An exciton in one subband of a thick well in a magnetic field

The attraction v is the mean of 1/√(r² + z²) over a Gaussian separation z with standard deviation w = 1. In excitonic units the relative motion in the continuum plane has H = −½∇² + V, with V = −v + 0.125r² for equal masses and zero pseudomomentum in a field B = 1. Enclose E, the second level with angular momentum m = 0.

Bounds are rounded outwards (lower ones down, upper ones up), and coefficients so as to lower each tangent and raise the parabola. Gaps and percentages come from the printed numbers.

Near 0, v ≈ 0.7979 ln(2.119/r), and far out v ≈ 1/r − 0.5/r³. Since V ≥ −1/r, the Coulomb level with one node, n = 3/2, gives E ≥ −1²/(2·1.5²) = −2/9. V is convex in 1/r, so it lies above its tangent at r = 1.5, 0.73 − 1.544/r. Hence E ≥ 0.73 − 1.544²/(2·1.5²) ≥ 0.2. V is concave in r², so it lies below the parabola −0.5826 + 0.1588r² that touches at r = 2.3. Its frequency is ω = √0.3176, so E ≤ −0.5826 + 3ω ≤ 1.1081.

Some values, each from the unrounded v:
r | r·v | V | tangent | parabola
0.06 | 0.171 | −2.85 | −25.0 | −0.582
0.2 | 0.380 | −1.90 | −6.99 | −0.576
0.5 | 0.614 | −1.20 | −2.36 | −0.543
1 | 0.790 | −0.665 | −0.814 | −0.424
2 | 0.913 | 0.0434 | −0.0420 | 0.0526
3 | 0.954 | 0.807 | 0.215 | 0.847
5 | 0.982 | 2.93 | 0.421 | 3.39
10 | 0.995 | 12.4 | 0.576 | 15.3

Temple's E ≥ ⟨H⟩ − variance/(ρ − ⟨H⟩) needs a floor ρ under all but two levels of m = 0. The tangent at r = 2.1, with n = 5/2, gives 1.595 − 3.113²/(2·2.5²) ≥ 0.819, which is below E. Counting nodes in a staircase below V gives ρ = 1.97.

Lehmann's and Ritz's bounds from (1 + αr)exp(−αr), with a geometric sequence of α chosen afresh in each row. The moments (uncertified) are Ritz's, and the variance is that of the mixture with the highest Temple bound. Gaps are relative to the last ⟨v⟩.
functions | first α | ratio | ⟨r⟩ | ⟨v⟩ | variance | lower | upper | gap/⟨v⟩ | seconds, given the α
2 | 1.2 | 1.3 | 2.28 | 0.596 | 0.33 | 0.68 | 1.04 | 0.61 | 0.06
3 | 1.4 | 1.3 | 2.21 | 0.579 | 0.12 | 0.84 | 0.97 | 0.22 | 0.04
4 | 1 | 1.3 | 2.11 | 0.591 | 0.071 | 0.871 | 0.929 | 0.098 | 0.04
6 | 1 | 1.2 | 2.08 | 0.590 | 0.014 | 0.9069 | 0.9139 | 0.012 | 0.07
9 | 1 | 1.2 | 2.07 | 0.591 | 4.6e-4 | 0.91139 | 0.91181 | 7.1e-4 | 0.1
13 | 0.9 | 1.2 | 2.07 | 0.591 | 8.3e-5 | 0.911683 | 0.911759 | 1.3e-4 | 0.1
18 | 1 | 1.2 | 2.07 | 0.591 | 8.6e-6 | 0.9117492 | 0.9117569 | 1.3e-5 | 0.1

So 0.9117492 ≤ E ≤ 0.9117569. Half of the variance comes from r < 2.5 with two functions, and from r < 0.45 with 18. Relative to ⟨v⟩, the earlier lower bounds fall short of the best upper one by 192% (Coulomb) and 120% (tangent).

Varying w:
w | tangent | parabola | lower | upper
0.35 | 0.123 | 1.082 | 0.74664 | 0.74692
0.7 | 0.162 | 1.0946 | 0.85117 | 0.85130
1 | 0.2 | 1.1081 | 0.91174 | 0.91176
1.4 | 0.243 | 1.1274 | 0.97172 | 0.97178
2.8 | 0.3528 | 1.1869 | 1.09829 | 1.09835